Delsarte–Yudin bounds for 38 particles on the sphere S⁴ with the double-Gaussian potential exp(−0.6r²) − 0.25 exp(−0.15r²)

N = 38 classical particles lie on the unit sphere in ℝ⁵, and r is the chord between two. The energy E sums exp(−0.6r²) − 0.25 exp(−0.15r²) over all 703 pairs, and E₀ is its minimum. Particles may coincide.

Bounds, including those on the energy's second difference in N, are rounded outwards (lower ones down, upper ones up). Gaps and the slack on the trial come from the printed bounds, and shares of the slack are rounded so that they add up.

Write exp(−0.6r²) − 0.25 exp(−0.15r²) as f(t), with t = x·y = 1 − r²/2. The zonal polynomials of S⁴ are P₁ = t, P₂ = (5t² − 1)/4, P₃ = (7t³ − 3t)/4, P₄ = (21t⁴ − 14t² + 1)/8, P₅ = (33t⁵ − 30t³ + 5t)/8, … By the addition theorem, each structure factor S_k = 1 + (1/19) Σ_pairs P_k(t) is a sum of squares. For h = Σ c_k P_k,
E = 722 c₀ − 19 h(1) + Σ_pairs (f − h) + 19 Σ_(k≥1) c_k S_k,
so E₀ ≥ 722 c₀ − 19 h(1) if h ≤ f and c₁, c₂, … ≥ 0. Numerically f = 0.160 + 0.344 P₁ + 0.181 P₂ + 0.0524 P₃ + 0.0105 P₄ + 0.00159 P₅ + 0.000194 P₆ + (1.99×10⁻⁵) P₇ + (1.75×10⁻⁶) P₈ + … No coefficient with 1 ≤ k ≤ 20 is below −10⁻⁵.

Linear programs find h, and interval arithmetic proves h ≤ f. The dual optimum (uncertified) gives a particle w partners at each contact point t, and its first negative S_k shows the least degree worth trying next.
degree | t (w) with w ≥ 0.01 | f(t) | lower bound | next S_k ≤ −0.002 (k ≤ 20) | seconds
1 | −0.027 (37) | 0.108 | 75.8 | S₂ = −8.2 | 0.05
2 | −1 (5.8), 0.156 (31.2) | −0.046, 0.169 | 94.84 | S₃ = −8.3 | 0.04
3 | −0.485 (16.9), 0.36 (20.1) | 0.008, 0.258 | 100.843 | S₄ = −2.6 | 0.04
4 | −1 (1.5), −0.339 (19), 0.421 (16.5) | −0.046, 0.033, 0.289 | 101.2317 | S₅ = −1.5 | 0.05
5 | −0.772 (4.6), −0.23 (17.7), 0.447 (14.8) | −0.028, 0.056, 0.303 | 101.26399 | S₈ = −0.13 | 0.04
8 | −1 (0.05), −0.764 (4.6), −0.228 (17.6), 0.447 (14.7) | −0.046, −0.027, 0.056, 0.303 | 101.26405 | S₉ = −0.58 | 0.04
11 | −0.797 (3.8), −0.365 (7.2), −0.162 (11.5), 0.45 (14.5) | −0.03, 0.028, 0.072, 0.305 | 101.26442 | – | 0.05

The best of 300 descents has, numerically, 6 kinds of site (8 + 8 + 8 + 8 + 4 + 2), with t from −1 to 0.587. Its S_k start 0, 5×10⁻⁷, 0, 0.00070, 0, 3.4, 0, 1.8. Its verified energy gives 101.26442 ≤ E₀ ≤ 101.26870. Random positions average 112.47, so the correlation energy (the amount that the upper bound saves) is 11.20. Relative to the correlation energy, the gap is 227% at degree 1, 57% at 2, 3.8% at 3, 0.33% at 4, 0.042% at 5, 0.042% at 8 and 0.038% at 11.

A short certificate is exactly
h = 0.159939 + 0.34407 P₁ + 0.18085 P₂ + 0.05203 P₃ + 0.01001 P₄ + 0.00124 P₅,
with h ≤ f proved on 11 subintervals. It has h(1) = 0.748139 against f(1) = 0.75, so E₀ ≥ 101.26131. Its slack on the trial is 0.00739. From unrounded values, the S_k supply 1.8% of that. The table shares out the rest, assigning the trial's pairs to the nearest local minimum of f − h.
t | P₁, P₂, P₃, P₄, P₅ | f | h | pairs | share of slack
−0.78 | −0.78, 0.511, −0.245, 0.032, 0.101 | −0.028437 | −0.028438 | 89 | 20.8%
−0.256 | −0.256, −0.168, 0.163, 0.022, −0.102 | 0.050016 | 0.050012 | 304 | 28.5%
0.45 | 0.45, 0.003, −0.178, −0.122, 0.016 | 0.304878 | 0.304874 | 310 | 48.9%

The same h gives E₀ ≥ 0.0799695N² − 0.3740695N for every N.
N | lower | upper
36 | 90.17397 | 90.18132
37 | 95.63767 | 95.64658
38 | 101.26131 | 101.26870
39 | 107.04489 | 107.05387
40 | 112.98842 | 112.99586
With the best bounds for 38, this puts E₀(39) − 2E₀(38) + E₀(37) between 0.145 and 0.172.